Four-photon Rabi model with a Kerr term: can a converged truncation be trusted?

A doublet (σz = ±1, σ₊ = σ₋† = |↑⟩⟨↓|) couples to an untruncated oscillator a. In units of a's quantum,
H = a†a + 2.5σz + 0.0125a†²a² + 0.005(a⁴ + a†⁴)(σ₊ + σ₋).
Among the states that H connects to |1,↓⟩ (one quantum), the lowest level seems to settle when a few are kept. Is that plateau the sector's ground energy?

Bounds are rounded outwards (lower ones down, upper ones up). Gaps and percentages come from the printed numbers, and the percentage for the plateau is rounded up.

a⁴σ₊ annihilates |1,↓⟩, and a†⁴σ₊ and a†⁴σ₋ alternately generate |1,↓⟩, |5,↑⟩, |9,↓⟩, |13,↑⟩, |17,↓⟩, …. In this chain d(n) = ⟨n|H|n⟩ and β(n) = ⟨n−1|H|n⟩², counting sites from 0.
|8j+1,↓⟩: d(2j) = (8j+1) − 2.5 + 0.0125(8j+1)(8j) = 0.8j² + 8.1j − 1.5, β(2j) = 0.000025(8j+1)(8j)(8j−1)(8j−2).
|8j+5,↑⟩: d(2j+1) = (8j+5) + 2.5 + 0.0125(8j+5)(8j+4) = 0.8j² + 8.9j + 7.75, β(2j+1) = 0.000025(8j+5)(8j+4)(8j+3)(8j+2).
Thus d = −1.5, 7.75, 7.4, 17.45, 17.9, 28.75, 30, 41.65, … and β = 0, 0.003, 0.0756, 0.429, 1.428, 3.591, 7.59, 14.2506, ….

Cut after sites 1, 2, 3, 4, 6 and 8, the chain gives the upper bounds −1.50032431, −1.50032461, −1.50032461, −1.50032461, −1.50032461 and −1.50032461.

Further along, a flat wave of alternating sign has about this energy:
n | (d(n) + d(n+1))/2 | β(n+1) | β(n+2) | mean d minus both √β
2 | 12.425 | 0.429 | 1.428 | 10.6
4 | 23.325 | 3.591 | 7.59 | 18.7
10 | 65.625 | 89.397 | 127.1256 | 44.9
20 | 168.125 | 1214.871 | 1464.9756 | 95.0
40 | 493.125 | 17863.659 | 19677.0756 | 219
100 | 2428.125 | 662685.543 | 689356.5756 | 784
200 | 8853.125 | 10420339.083 | 10629393.0756 | 2365
400 | 33703.125 | 165278150.163 | 166933506.0756 | 7927

For any weight q > 0, a link can lower the energy by at most qψ(n)² + (β/q)ψ(n−1)², by a completed square. So H ≥ diag R, with R(n) = d(n) − q(n) − β(n+1)/q(n+1) and q(0) = 0. The weights q(2j) = 0.01(8j+1)(8j) and q(2j+1) = 0.01(8j+5)(8j+4) give
R(2j) = 0.8j² + 8.1j − 1.5 − 0.01(8j+1)(8j) − 0.0025(8j+3)(8j+2) = 7.92j − 1.515,
R(2j+1) = 0.8j² + 8.9j + 7.75 − 0.01(8j+5)(8j+4) − 0.0025(8j+7)(8j+6) = 7.92j + 7.445.
So the lowest energy is E ≥ R(0) = −1.515.

Now keep up to 4 sites exact. Beyond site 3, R(n) ≥ R(4) = 14.325 ≥ x = −1.50034, so there the pivots of H − x, eliminated inwards by p(n) = d(n) − x − β(n+1)/p(n+1), are at least q(n). From q(4) = 2.72, rounding down:
p(3): 18.95034 − 1.428/2.72 → 18.42534
p(2): 8.90034 − 0.429/18.42534 → 8.87705
p(1): 9.25034 − 0.0756/8.87705 → 9.24182
p(0): 0.00034 − 0.003/9.24182 → 0.00001
All are positive, so E ≥ −1.50034. Each row below is a separate certificate, whose pivots keep more digits than the worked ones. With S = d(0) − E ≈ 3.25e-4:
last site kept | lower (pivots) | upper (chain cut there) | gap/S | time
1 | −1.5003281 | −1.5003243 | 0.012 | 7 ms
2 | −1.5003246206 | −1.5003246110 | 3.0e-5 | 5 ms
3 | −1.5003246118 | −1.5003246117 | 3.1e-7 | 6 ms

So the plateau is the lowest level, to within 0.0006% of S. The last trial state peaks on site 0, |1,↓⟩, with ⟨a†a⟩ ≈ 1.00 and ⟨σz⟩ ≈ −1.000 (uncertified). The first bound is short by 4516% of S.